Hydrogen in a hard sphere with a cubic field and a field gradient

In atomic units and without spin, H = ½p² − 1/r − 0.006(x⁴ + y⁴ + z⁴ − 3x²y² − 3y²z² − 3z²x²) + 0.04(2z² − x² − y²) in the continuum ball r < 4, with ψ = 0 at its wall. Enclose E, the lowest level with L_z ≡ 1 mod 4 and even parity in z. Levels are counted within that sector.

Bounds are rounded outwards (lower ones and floors down, upper ones up). Gaps come from the printed numbers.

Split off U = −0.006(x⁴ + y⁴ + z⁴ − 3x²y² − 3y²z² − 3z²x²) + 0.04(2z² − x² − y²), which is at least −1.536 − 0.64 = −2.176 in the ball. The rest separates, and local energies bound its first levels:
level | orbital (m) | at least | with U = −2.176
1 | 2p (1) | 0.1435 | −2.0325
2 | 4f (−3) | 1.1430 | −1.0330
3 | 4f (1) | 1.1430 | −1.0330
4 | 3p (1) | 1.2615 | −0.9145
5 | 6h (−3) | 2.3869 | 0.2109
6 | 6h (1) | 2.3869 | 0.2109
7 | 6h (5) | 2.3869 | 0.2109
8 | 5f (−3) | 2.9223 | 0.7463
9 | 5f (1) | 2.9223 | 0.7463
10 | 4p (1) | 3.0339 | 0.8579
11 | 8k (−7) | 3.9163 | 1.7403

Try f = r(4 − r)Y(1, 1), where Y(ℓ, m) are normalized spherical harmonics with Condon–Shortley signs.
  (x⁴ + y⁴ + z⁴ − 3x²y² − 3y²z² − 3z²x²)Y(1, 1) = r⁴[−(√14/21)Y(3, 1) − (√210/63)Y(3, −3) + (5√462/462)Y(5, 5) + (√55/33)Y(5, 1) + (√2310/1386)Y(5, −3)], and ⟨r⁴⟩ = 1792/33.
  (2z² − x² − y²)Y(1, 1) = r²[−(2/5)Y(1, 1) + (6√14/35)Y(3, 1)], and ⟨r²⟩ = 20/3.
With ⟨½p²⟩ = 21/32 and ⟨1/r⟩ = 7/16, E ≤ 0.65625 − 0.4375 − 8/75 ≤ 0.1121, and the variance is 0.2379. Temple's bound E ≥ ⟨H⟩ − variance/(ρ − ⟨H⟩) needs a floor ρ under level 2 but above ⟨H⟩, and −1.0330 is too low.

To raise it, replace U by sU − 2.176(1 − s), so that every level rises with s. A floor ρ for one level then stays valid at larger s. There, each negative root of (H − ρ)v = μ(H − ρ)²v in a basis gives a floor ρ + 1/μ for one of the levels below (Lehmann). With 168 polynomials, and each s chosen beforehand from their Ritz values:
s | floor used | new floors, from level 1 | seconds, given the matrices
0.35 | 1.7403 for level 11 | −1.3064, −0.3696, −0.2715, −0.1413, 0.8453, 0.9807, 1.0264, 1.4298, 1.5047, 1.6348 | 0.009
0.4 | 1.6348 for level 10 | −1.2038, −0.2767, −0.1682, −0.0252, 0.9351, 1.0892, 1.1423, 1.5271, 1.6088 | 0.009
0.55 | 1.5271 for level 8 | −0.8976, 0.0002, 0.1379, 0.3262, 1.2038, 1.4122, 1.4884 | 0.008
0.65 | 1.4122 for level 6 | −0.6950, 0.1833, 0.3399, 0.5618, 1.3820 | 0.008
0.95 | 1.3820 for level 5 | −0.0952, 0.7275, 0.9402, 1.2701 | 0.007
1 | 1.2701 for level 4 | 0.0034, 0.8176, 1.0396 | 0.007
With ρ = 0.8176 as the floor for level 2, the single function f gives E ≥ 0.11208 − 0.2379/0.7055 ≥ −0.23. Three orthogonal functions, each normalized, do better:
function | row of H | row of H² | coefficient
r(4 − r)Y(1, 1) | 0.1121, 0.2651, 0.2618 | 0.25046, 0.87270, 0.48128 | 15
r(4 − r)(r − 5/2)Y(1, 1) | 0.2651, 1.3800, 0.2189 | 0.87270, 4.21657, 0.93991 | −3
r³(4 − r)Y(3, 1) | 0.2618, 0.2189, 1.5058 | 0.48128, 0.93991, 4.09746 | −1
That mixture has ⟨H⟩ ≈ 8.7487/235 ≈ 0.0372, ⟨H²⟩ ≈ 11.05815/235 ≈ 0.04706 and variance 0.0457, so −0.022 ≤ E ≤ 0.038.

Lehmann's lower bound is Temple's for the best mixture. Here it and Ritz's upper bound use polynomials in r, x, y and z that vanish at the wall, and Δ ≈ 0.814 is the distance to level 2.
degree | functions | Lehmann from 0.8176 | Ritz | gap/Δ | seconds, given the matrices
2 | 1 | −0.23 | 0.12 | 0.43 | 0.003
3 | 2 | −0.025 | 0.059 | 0.10 | 0.003
4 | 5 | −0.012 | 0.020 | 0.039 | 0.002
5 | 8 | −0.006 | 0.015 | 0.026 | 0.003
6 | 14 | −0.0029 | 0.0060 | 0.011 | 0.003
8 | 30 | 0.00276 | 0.00367 | 0.0011 | 0.003
10 | 55 | 0.003400 | 0.003500 | 1.2e-4 | 0.004
12 | 91 | 0.0034807 | 0.0034860 | 6.5e-6 | 0.006
15 | 168 | 0.003485337 | 0.003485394 | 7.0e-8 | 0.01
The first floor, −1.0330, is below E itself.

The best function has ⟨x⁴ + y⁴ + z⁴ − 3x²y² − 3y²z² − 3z²x²⟩ ≈ 9.34 (f has 0) and ⟨2z² − x² − y²⟩ ≈ −3.76 (f has −2.67), and its largest weights are 0.9509 on Y(1, 1), 0.0346 on Y(3, 1), 0.0095 on Y(3, −3), 0.0022 on Y(5, 1) and 0.0021 on Y(5, 5) (uncertified).

Scaling the applied fields:
factor | steps in s | level 2's floor before | after | lower | upper
0.1 | 1 | 0.9254 | 1.1176 | 0.134707 | 0.134708
0.3 | 1 | 0.4902 | 1.0602 | 0.113901 | 0.113902
0.7 | 4 | −0.3802 | 0.9273 | 0.058653 | 0.058654
1 | 6 | −1.0330 | 0.8176 | 0.003485 | 0.003486
1.3 | 6 | −1.6858 | 0.2368 | −0.066028 | −0.066026